# Superexchange as a rigorous lower bound: 4 electrons in 4 orbitals of triplet methylnitrene with its C–H5 bond stretched to 1.80 Å

Triplet methylnitrene (CH₃N, SMILES C[N]), with its C–H5 bond stretched from 1.10 to 1.80 Å. Its heavy atoms lie in the xy plane. We keep 4 electrons in 4 atom-centred combinations of ROHF/cc-pVDZ orbitals of the triplet, and freeze the other 12. They are 1 = sp(C→H5), 2 = s(H5), 3 = p(N), 4 = pz(N). Only the Coulomb integrals (pp|qq) and the larger exchange integrals (pq|pq) are kept, and the mean field of the others is included in h.

H = Σ h_pq E_pq + ½ Σ (pq|rs) (E_pq E_rs − δ_qr E_ps), where E_pq = a†_p↑ a_q↑ + a†_p↓ a_q↓. It is defined by these rounded integrals, in millihartree, with h_pq = h_qp and (pq|rs) = (qp|rs) = (rs|pq). Any others are zero.
h11 = −1456, h22 = −1224, h33 = −1628, h44 = −1599, h12 = −141, h13 = 133, h23 = −14
(11|11) = 667, (11|22) = 341, (11|33) = 331, (11|44) = 328, (22|22) = 657, (22|33) = 204, (22|44) = 200, (33|33) = 703, (33|44) = 612, (44|44) = 659
(34|34) = 34

Proved bounds are rounded outwards, and the gaps between them come from the printed numbers. Means, estimates and other approximate numbers below are rounded one at a time, so a list of them can miss its exact total in the last digit, and one that shows as zero may just be small. The bounds and gains that are used to compare choices come from unrounded coefficients, so a proof with rounded ones can differ from them. Choices that are combined are tuned again together, so their gains do not simply add.

The aim is to bound the lowest energy E of 4 electrons from below, starting from the limit of weak hopping. Write n_p = E_pp, T_pq = E_pq + E_qp and S_p for the spin in orbital p, with numbers in place of subscripts, as in T12.

## Charges, spins and hops

An exchange integral K = (pq|pq) contributes −2K S_p·S_q − ½ K n_p n_q, and also moves a pair between the occupations (n_p, n_q) = (2, 0) and (0, 2) with the amplitude K. Adding K to the energy of each of those two makes that pair hopping a square. Dropping these squares leaves
H ≥ D − 141 T12 + 133 T13 − 14 T23 − 68 S3·S4,
where D depends only on the occupations. It is Σ h_pp n_p, plus (pp|pp) for each doubly occupied orbital, plus ((pp|qq) − ½ K) n_p n_q for each p < q, less K where they hold (2, 0) or (0, 2).

Writing the occupations of orbitals 1 to 4 in a row, D is lowest for 1111, where it is −3908. If the hops t T_pq between two singly occupied orbitals lead to occupations that are higher by Δ and Δ′, second-order perturbation theory lowers their singlet by J ≈ 2t²/Δ + 2t²/Δ′. That is Anderson's superexchange, which is an estimate and not a bound.

| hop | t | rise in D | estimated J |
| --- | --- | --- | --- |
| T12 | −141 | 349 (to 2011), 293 (to 0211) | 249.6 |
| T13 | 133 | 378 (to 2101), 330 (to 0121) | 200.8 |
| T23 | −14 | 472 (to 1201), 480 (to 1021) | 1.6 |

## A trial state

H is small enough to diagonalize numerically, so we use the ground state to choose the total spin and up to six ways to pair the spins. Start from a spin state Φ with the occupations 1111, creating the electrons in the order of their orbitals. A bracket [pq] means that the spins of p and q are ↑↓ − ↓↑, and any other lone spin is up. Then mix in the hops, with amplitudes that are tuned between 0 and twice the estimate −t/Δ, and rounded:
Φ = 10[12] + 6[13] + [14]
X = 0.39 E12 + 0.43 E21 − 0.37 E13 − 0.39 E31 + 0.06 E32
ψ = (1 + X + X²/2) Φ
Summing exactly over its determinants gives, for the main couplings and hops,
⟨S1·S2⟩ ≈ −0.41, ⟨S1·S3⟩ ≈ −0.26, ⟨S3·S4⟩ ≈ 0.19
⟨T12⟩ ≈ 1.41, ⟨T13⟩ ≈ −1.00
The hops contribute −331.0 to its energy and the rest of H −3812.9, both rounded up, so E ≤ −4143.9.

## Completing the square on each hop

When orbitals p and q hold two electrons, T_pq connects only their singlet |s⟩ to |20⟩ and |02⟩, each with the amplitude √2. For any α, α′ > 0 take the vectors x = α|20⟩ + √2 t|s⟩ and y = α′|02⟩ + √2 t|s⟩. The nonnegative operator xx†/α + yy†/α′ is then that part of t T_pq, plus α|20⟩⟨20| + α′|02⟩⟨02| + J|s⟩⟨s|. When they hold one or three electrons, T_pq has the eigenvalues ±1, so t T_pq + |t| ≥ 0. Altogether,
t T_pq ≥ −F(n_p, n_q) − J |s⟩⟨s|, with J = 2t²/α + 2t²/α′,
where F(2, 0) = α, F(0, 2) = α′, F = |t| when n_p + n_q is odd, and F = 0 otherwise. On singly occupied orbitals |s⟩⟨s| = ¼ − S_p·S_q.

A larger α gives a smaller J, but it is taken from the energy of the ionic occupations, which mustn't sink below the rest. So α can be about Δ, less |t| for each other hop that the transfer leaves with an odd number of electrons, plus the spin energy that the transfer destroys. Occupations with two transfers limit the sum of two α, and at a fixed sum, Σ t²/α is least with each α in proportion to |t|. These values were tuned numerically, and each J is rounded up. To allow for rounding, the tuning for a proof keeps 1.5 millihartree to spare on all the occupations but those of Φ.

| hop | Σ of the sizes of the other hops at its ends | α | α′ | J |
| --- | --- | --- | --- | --- |
| T12 | 147 | 386 | 356 | 214.8 |
| T13 | 155 | 346 | 320 | 212.9 |
| T23 | 274 | 158 | 158 | 5 |

Now H is at least D − Σ F plus spin terms. These are −J/4 for each hop whose orbitals are both singly occupied, and the Heisenberg model
214.8 S1·S2 + 212.9 S1·S3 + 5 S2·S3 − 68 S3·S4

## Bounding the spins

Each S_p·S_q lies between −¾ and ¼, which gives about −341.5. But a spin can't satisfy all its couplings at once, so split the model into clusters and bound each whole. Three spins with the couplings a, b and c have their lowest doublet at −(a + b + c)/4 − ½ √(a² + b² + c² − ab − bc − ca), because adding (a + b + c)/4 leaves an operator whose square is constant on doublets. The formula for three spins also gives the lowest singlet of four spins, with a, b, c = J12 + J34, J13 + J24, J14 + J23 in terms of their couplings. Every level of four spins that isn't a singlet appears among the four states with one spin down.

- 214.8 S1·S2 + 212.9 S1·S3 + 5 S2·S3 − 68 S3·S4 has a, b, c = 146.8, 212.9, 5, so the lowest singlet is near −183.2, the lowest state with one spin down near −225.0 and the state with all spins up near 91.2. It is at least −225.1.

With −J/4 for each hop between lone spins, summed and rounded down, the spin terms in 1111 are at least −225.1 − 108.2 = −333.3.

## Checking the occupations

An empty or doubly occupied orbital has no spin, so it drops out of its clusters, and what is left of each is bounded in the same way, rounding down. What remains is a classical problem: to find the lowest total among the 19 ways to occupy the orbitals. The closest contenders are these.

| occupations | D − D(1111) | Σ F | spin terms, at least | total |
| --- | --- | --- | --- | --- |
| 1111 | 0 | 0 | −333.3 | −333.3 |
| 1120 and one more with the same numbers | 52 | 147 | −214.8 | −309.8 |
| 0220 | 346 | 676 | 0 | −330 |
| 2002 | 402 | 732 | 0 | −330 |

The other 14 have totals of at least −227. Hence E ≥ −3908 − 333.3 = −4241.3.

The lower bound is at most 97.4 below the upper bound. Evaluating each nonnegative part in ψ shows where that slack lies.

| part | slack |
| --- | --- |
| the squares for T12 | 12.9 |
| the squares for T13 | 24.0 |
| the squares for T23 | 7.7 |
| the squares for pair hopping | 0.0 |
| the bounds on the spin terms | 1.0 |
| occupations whose total isn't the lowest | 51.8 |

## Letting α depend on the other orbitals

A transfer can cost much less once other electrons have moved, and a single α has to respect the cheapest case. The least rise in D for each of the main hops between lone spins, first from 1111 and then from any occupations with one electron at each of its ends, is: T12, 293 and 292; T13, 330 and −108; T23, 472 and 33.

The other orbitals' occupations commute with T_pq, so its squares may depend on them. When they differ from those in 1111, use other values β and β′ in place of α and α′. The singlet then costs 2t²/β + 2t²/β′, and any excess over J, rounded up, becomes F(1, 1).

With everything optimized again and nothing rounded, the bound would be about −4240.1 without any β. From there, using β for one hop would gain (computed, not proved): T12, 21.8; T13, 53.7; T23, 0.0. Doing it for all of these would gain 53.7. A hop can help with others though not alone, so start from all of them, and leave out each in turn, smallest gain first, if nine tenths of that total remains. Do it for T13.

| hop | α | α′ | J | β, β′ and F(1, 1) |
| --- | --- | --- | --- | --- |
| T12 | 463 | 407 | 183.6 | none |
| T13 | 411 | 411 | 172.2 | 217, 217, 153.9 |
| T23 | 20 | 20 | 39.2 | none |

The clusters become
- 183.6 S1·S2 + 172.2 S1·S3 + 39.2 S2·S3 − 68 S3·S4 has a, b, c = 115.6, 172.2, 39.2, so the lowest singlet is near −139.6, the lowest state with one spin down near −181.5 and the state with all spins up near 81.8. It is at least −181.5.

With −J/4 for each hop between lone spins, summed and rounded down, the spin terms in 1111 are at least −181.5 − 98.8 = −280.3.

| occupations | D − D(1111) | Σ F | spin terms, at least | total |
| --- | --- | --- | --- | --- |
| 1111 | 0 | 0 | −280.3 | −280.3 |
| 1120 and one more with the same numbers | 52 | 147 | −183.6 | −278.6 |
| 0211 | 293 | 554 | −17 | −278 |
| 0220 | 346 | 624 | 0 | −278 |
| 2011 | 349 | 610 | −17 | −278 |
| 2002 | 402 | 680 | 0 | −278 |

The other 12 have totals of at least −236. Hence E ≥ −3908 − 280.3 = −4188.3.

The lower bound is at most 44.4 below the upper bound. Evaluating each nonnegative part in ψ shows where that slack lies.

| part | slack |
| --- | --- |
| the squares for T12 | 6.6 |
| the squares for T13 | 14.8 |
| the squares for T23 | 5.1 |
| the squares for pair hopping | 0.0 |
| the bounds on the spin terms | 0.2 |
| occupations whose total isn't the lowest | 17.7 |

## Result

So −4188.3 ≤ E ≤ −4143.9 is proved for this Hamiltonian. The window is 44.4 millihartree wide. Diagonalizing in floating point gives E ≈ −4144.0, which isn't part of the proof.

# The same method for some out-of-plane π and unpaired electrons of Mn(CO)₂⁺ with its C4–O5 bond stretched to 1.30 Å

Mn(CO)₂⁺, bent to 120°, with its C4–O5 bond stretched from 1.15 to 1.30 Å. It lies in the xy plane. Bond lengths in Å: C2–O3 1.15. We keep 8 electrons in 8 atom-centred combinations of ROHF/def2-SVP orbitals of the quintet, and freeze the other 44. They are 1 = pz(C2), 2 = pz(O3), 3 = pz(C4), 4 = pz(O5), 5 = dyz(Mn), 6 = dxz(Mn), 7 = dz²(Mn), 8 = dxy(Mn). Only the Coulomb integrals (pp|qq) and the larger exchange integrals (pq|pq) are kept, and the mean field of the others is included in h.

H = Σ h_pq E_pq + ½ Σ (pq|rs) (E_pq E_rs − δ_qr E_ps), where E_pq = a†_p↑ a_q↑ + a†_p↓ a_q↓. It is defined by these rounded integrals, in units of 10 millihartree, with h_pq = h_qp and (pq|rs) = (qp|rs) = (rs|pq). Any others are zero.
h11 = −232, h22 = −233, h33 = −228, h44 = −223, h55 = −375, h66 = −378, h77 = −376, h88 = −361, h12 = −19, h13 = −1, h15 = −5, h16 = 4, h25 = 1, h26 = −1, h34 = −14, h35 = 6, h36 = 2, h45 = −1
(11|11) = 65, (11|22) = 39, (11|33) = 16, (11|44) = 12, (11|55) = 27, (11|66) = 26, (11|77) = 26, (11|88) = 26, (22|22) = 84, (22|33) = 12, (22|44) = 10, (22|55) = 17, (22|66) = 17, (22|77) = 17, (22|88) = 18, (33|33) = 63, (33|44) = 36, (33|55) = 27, (33|66) = 26, (33|77) = 26, (33|88) = 26, (44|44) = 82, (44|55) = 16, (44|66) = 16, (44|77) = 16, (44|88) = 17, (55|55) = 84, (55|66) = 78, (55|77) = 78, (55|88) = 74, (66|66) = 85, (66|77) = 80, (66|88) = 74, (77|77) = 83, (77|88) = 73, (88|88) = 77
(56|56) = 3, (57|57) = 3, (58|58) = 3, (68|68) = 3, (78|78) = 3

The aim is to bound the lowest energy E of 8 electrons from below, starting from the limit of weak hopping.

## Charges, spins and hops

An exchange integral K = (pq|pq) contributes −2K S_p·S_q − ½ K n_p n_q, and also moves a pair between the occupations (n_p, n_q) = (2, 0) and (0, 2) with the amplitude K. Adding K to the energy of each of those two makes that pair hopping a square. Dropping these squares leaves
H ≥ D − 19 T12 − T13 − 5 T15 + 4 T16 + T25 − T26 − 14 T34 + 6 T35 + 2 T36 − T45 − 6 S5·S6 − 6 S5·S7 − 6 S5·S8 − 6 S6·S8 − 6 S7·S8,
where D depends only on the occupations. It is Σ h_pp n_p, plus (pp|pp) for each doubly occupied orbital, plus ((pp|qq) − ½ K) n_p n_q for each p < q, less K where they hold (2, 0) or (0, 2).

Writing the occupations of orbitals 1 to 8 in a row, D is lowest for 11111111, where it is −1487.5.

| hop | t | rise in D | estimated J |
| --- | --- | --- | --- |
| T12 | −19 | 69 (to 20111111), 2 (to 02111111) | 371.46 |
| T13 | −1 | 48 (to 21011111), 48 (to 01211111) | 0.08 |
| T15 | −5 | 40.5 (to 21110111), 54.5 (to 01112111) | 2.15 |
| T16 | 4 | 43 (to 21111011), 55 (to 01111211) | 1.33 |
| T25 | 1 | 26.5 (to 12110111), 107.5 (to 10112111) | 0.09 |
| T26 | −1 | 28 (to 12111011), 107 (to 10111211) | 0.09 |
| T34 | −14 | 68 (to 11201111), 5 (to 11021111) | 84.16 |
| T35 | 6 | 39.5 (to 11210111), 53.5 (to 11012111) | 3.17 |
| T36 | 2 | 42 (to 11211011), 54 (to 11011211) | 0.34 |
| T45 | −1 | 28.5 (to 11120111), 105.5 (to 11102111) | 0.09 |

## A trial state

H is small enough to diagonalize numerically, so we use the ground state to choose the total spin and up to six ways to pair the spins. Start from a spin state Φ with the occupations 11111111, creating the electrons in the order of their orbitals. A bracket [pq] means that the spins of p and q are ↑↓ − ↓↑, and any other lone spin is up. Then mix in the hops, with amplitudes that are tuned between 0 and twice the estimate −t/Δ, and rounded:
Φ = [12][34]
X = 0.19 E12 + 0.71 E21 + 0.02 E13 + 0.02 E31 + 0.09 E15 + 0.05 E51 − 0.07 E16 − 0.04 E61 − 0.08 E25 + 0.07 E26 + 0.15 E34 + 0.65 E43 − 0.12 E35 − 0.07 E53 − 0.04 E36 − 0.03 E63 + 0.07 E45
ψ = (1 + X + X²/2) Φ
Summing exactly over its determinants gives, for the main couplings and hops,
⟨S1·S2⟩ ≈ −0.45, ⟨S3·S4⟩ ≈ −0.47
⟨T12⟩ ≈ 1.66, ⟨T15⟩ ≈ 0.14, ⟨T34⟩ ≈ 1.59, ⟨T35⟩ ≈ −0.17
The hops contribute −56.166 to its energy and the rest of H −1488.454, both rounded up, so E ≤ −1544.62.

## Completing the square on each hop

These values were tuned numerically, and each J is rounded up.

| hop | Σ of the sizes of the other hops at its ends | α | α′ | J |
| --- | --- | --- | --- | --- |
| T12 | 12 | 91 | 29 | 32.84 |
| T13 | 50 | 4.3 | 9.5 | 0.68 |
| T15 | 32 | 12 | 8 | 10.42 |
| T16 | 28 | 9.6 | 6.2 | 8.5 |
| T25 | 32 | 3.7 | 10 | 0.75 |
| T26 | 26 | 3.8 | 6.8 | 0.83 |
| T34 | 10 | 71 | 23 | 22.57 |
| T35 | 24 | 22 | 8 | 12.28 |
| T36 | 26 | 6.4 | 2.3 | 4.73 |
| T45 | 26 | 8.5 | 16 | 0.37 |

Now H is at least D − Σ F plus spin terms. These are −J/4 for each hop whose orbitals are both singly occupied, and the Heisenberg model
32.84 S1·S2 + 0.68 S1·S3 + 10.42 S1·S5 + 8.5 S1·S6 + 0.75 S2·S5 + 0.83 S2·S6 + 22.57 S3·S4 + 12.28 S3·S5 + 4.73 S3·S6 + 0.37 S4·S5 − 6 S5·S6 − 6 S5·S7 − 6 S5·S8 − 6 S6·S8 − 6 S7·S8

## Bounding the spins

Each S_p·S_q lies between −¾ and ¼, which gives about −77.98. But a spin can't satisfy all its couplings at once, so split the model into clusters and bound each whole.

The α were tuned for the clusters 1256 and 3456, which came from an earlier search like the one below, but with the estimated J. Now search again with the tuned J, among the 46 connected sets of four spins.

| cluster of spins | its couplings, bounded separately | their mean in ψ | their lowest eigenvalue |
| --- | --- | --- | --- |
| 1235 | −42.73 | −14.67 | −34.22 |
| 1256 | −41.51 | −16.12 | −27.44 |
| 1257 | −34.51 | −16.13 | −26.72 |
| 1345 | −34.74 | −10.74 | −25.61 |
| 1356 | −28.96 | −1.50 | −19.55 |
| 2345 | −26.98 | −10.73 | −18.93 |
| 3456 | −31.46 | −12.20 | −20.37 |
| 3457 | −27.92 | −12.21 | −19.80 |
| 3458 | −27.92 | −12.21 | −19.80 |

The cluster 1256 gains the most. The table has at most the nine best, and only those are tried below. Clusters that overlap must share the couplings that they have in common, and the best shares are found numerically.
A further cluster would now gain: 1235, 0.89; 1257, 0.00; 1345, 8.53; 1356, 4.26; 2345, 7.99; 3456, 11.10; 3457, 8.11; 3458, 8.11. Add 3456.
A further cluster would now gain: 1235, 0.49; 1257, 0.00; 1345, 0.49; 1356, 0.35; 2345, 0.00; 3457, 0.03; 3458, 0.03. That is too little, so stop there.

- 32.84 S1·S2 + 10.42 S1·S5 + 8.5 S1·S6 + 0.75 S2·S5 + 0.83 S2·S6 + 1.3 S5·S6 has a, b, c = 34.14, 11.25, 9.25, so the lowest singlet is near −25.64, the lowest state with one spin down near −25.61 and the state with all spins up near 13.66. It is at least −25.64.
- 22.57 S3·S4 + 12.28 S3·S5 + 4.73 S3·S6 + 0.37 S4·S5 − 7.3 S5·S6 has a, b, c = 15.27, 12.28, 5.1, so the lowest singlet is near −12.69, the lowest state with one spin down near −20.69 and the state with all spins up near 8.16. It is at least −20.69.
- 0.68 S1·S3 ≥ −0.51
- −6 S5·S7 ≥ −1.5
- −6 S5·S8 ≥ −1.5
- −6 S6·S8 ≥ −1.5
- −6 S7·S8 ≥ −1.5

These add up to −52.84, and the lowest eigenvalue of their sum is about −51.95 (computed). With −J/4 for each hop between lone spins, summed and rounded down, the spin terms in 11111111 are at least −52.84 − 23.5 = −76.34.

## Checking the occupations

What remains is a classical problem: to find the lowest total among the 1107 ways to occupy the orbitals. The closest contenders are these.

| occupations | D − D(11111111) | Σ F | spin terms, at least | total |
| --- | --- | --- | --- | --- |
| 11111111 | 0 | 0 | −76.34 | −76.34 |
| 11112200 | 0.5 | 20 | −56.1 | −75.6 |
| 02112200 | 0.5 | 53.2 | −22.58 | −75.28 |
| 02111111 | 2 | 41 | −37.66 | −76.66 |
| 11022200 | 3.5 | 45.3 | −32.84 | −74.64 |
| 11021111 | 5 | 33 | −46.81 | −74.81 |
| 11200022 | 69.5 | 111.4 | −32.84 | −74.74 |
| 20110022 | 70.5 | 122.6 | −22.58 | −74.68 |
| 02200022 | 71.5 | 145.4 | 0 | −73.9 |
| 20021111 | 72 | 138.3 | −8.81 | −75.11 |

The other 1097 have totals of at least −73.6. Hence E ≥ −1487.5 − 76.66 = −1564.16.

The lower bound is at most 19.54 below the upper bound.

| part | slack |
| --- | --- |
| the squares for T12 | 1.33 |
| the squares for T15 | 2.90 |
| the squares for T34 | 1.22 |
| the squares for T35 | 3.23 |
| the squares for the weaker hops | 5.82 |
| the squares for pair hopping | 0.00 |
| the bounds on the spin terms | 2.78 |
| occupations whose total isn't the lowest | 2.25 |
| rounding of the total and of the rows above | 0.01 |

## Letting α depend on the other orbitals

Keep to six hops between lone spins, taking the strongest first. The least rise in D for each of these, first from 11111111 and then from any occupations with one electron at each of its ends, is: T12, 2 and −12; T15, 40.5 and −123; T16, 43 and −121; T34, 5 and −11; T35, 39.5 and −121; T36, 42 and −119.

The other orbitals' occupations commute with T_pq, so its squares may depend on them. When they differ from those in 11111111, use other values β and β′ in place of α and α′.

With everything optimized again and nothing rounded, and the shares fitted to all the occupations and not just to 11111111, the bound would be about −1562.64 without any β. From there, using β for one hop would gain (computed, not proved): T12, 0.28; T15, 0.01; T16, 0.01; T34, 0.09; T35, 0.00; T36, 0.00. Doing it for all of these would gain 0.35. That is too little of the gap of 19.54 to be worth a second proof.

## Result

So −1564.16 ≤ E ≤ −1544.62 is proved for this Hamiltonian. The window is 19.54 wide (about 195 millihartree). Diagonalizing in floating point gives E ≈ −1546.41, which isn't part of the proof.